An interlayer exciton

The carriers' planes are d = 1 apart, so v = 1/√(r² + 1). In excitonic units the relative motion in the continuum plane has H = −½∇² + V, with V = −v. Enclose E, the second level with angular momentum m = 0.

Bounds are rounded outwards (lower ones down, upper ones up), and coefficients so as to lower each tangent and raise the parabola. Gaps and percentages come from the printed numbers.

Near 0, v ≈ 1 − 0.5r², and far out v ≈ 1/r − 0.5/r³. Since V ≥ −1/r, the Coulomb level with one node, n = 3/2, gives E ≥ −1²/(2·1.5²) = −2/9. V is convex in 1/r, so it lies above its tangent at r = 2.7, −0.0419 − 0.8247/r. Hence E ≥ −0.0419 − 0.8247²/(2·1.5²) ≥ −0.1931. V is concave in r², so it lies below the parabola −0.1649 + 0.0006734r² that touches at r = 9. Its frequency is ω = √0.0013468, so E ≤ −0.1649 + 3ω ≤ −0.0548.

Some values, each from the unrounded v:
r | r·v | V | tangent | parabola
0.2 | 0.196 | −0.981 | −4.17 | −0.165
0.6 | 0.514 | −0.857 | −1.42 | −0.165
2 | 0.894 | −0.447 | −0.454 | −0.162
3 | 0.949 | −0.316 | −0.317 | −0.159
5 | 0.981 | −0.196 | −0.207 | −0.148
6 | 0.986 | −0.164 | −0.179 | −0.141
9 | 0.994 | −0.110 | −0.134 | −0.110
20 | 0.999 | −0.0499 | −0.0831 | 0.104
30 | 0.999 | −0.0333 | −0.0694 | 0.441

Temple's E ≥ ⟨H⟩ − variance/(ρ − ⟨H⟩) needs a floor ρ under all but two levels of m = 0. The tangent at r = 6.4, with n = 5/2, gives −0.0037 − 0.9645²/(2·2.5²) ≥ −0.0782. That is used as ρ.

Lehmann's and Ritz's bounds from (1 + αr)exp(−αr), with a geometric sequence of α chosen afresh in each row. The moments (uncertified) are Ritz's, and the variance is that of the mixture with the highest Temple bound. Gaps are relative to the binding at the best upper bound.
functions | first α | ratio | ⟨r⟩ | ⟨v⟩ | variance | lower | upper | gap/binding | seconds, given the α
2 | 0.46 | 1.3 | 6.38 | 0.198 | 1.9e-4 | −0.1255 | −0.1209 | 0.038 | 0.03
3 | 0.39 | 2 | 6.30 | 0.203 | 2.4e-5 | −0.12166 | −0.12109 | 0.0047 | 0.03
4 | 0.4 | 2 | 6.18 | 0.207 | 2.2e-5 | −0.12159 | −0.12110 | 0.0040 | 0.04
6 | 0.3 | 1.5 | 6.18 | 0.205 | 1.1e-6 | −0.121195 | −0.121171 | 2.0e-4 | 0.05
9 | 0.4 | 1.3 | 6.18 | 0.205 | 3.5e-8 | −0.12117359 | −0.12117293 | 5.4e-6 | 0.07
13 | 0.4 | 1.2 | 6.18 | 0.205 | 4.5e-10 | −0.121173099 | −0.121173088 | 9.1e-8 | 0.1

So −0.121173099 ≤ E ≤ −0.121173088. Half of the variance comes from r < 0.29 with two functions, and from r < 0.41 with 13. Relative to the binding energy, the earlier lower bounds fall short of the best upper one by 83% (Coulomb) and 59% (tangent).

Varying d:
d | tangent | parabola | lower | upper
0.35 | −0.2173 | −0.0554 | −0.15759 | −0.15758
0.7 | −0.2054 | −0.0551 | −0.13415 | −0.13414
1 | −0.1931 | −0.0548 | −0.12118 | −0.12117
1.4 | −0.1772 | −0.0542 | −0.10866 | −0.10865
2.8 | −0.1346 | −0.0512 | −0.08297 | −0.08296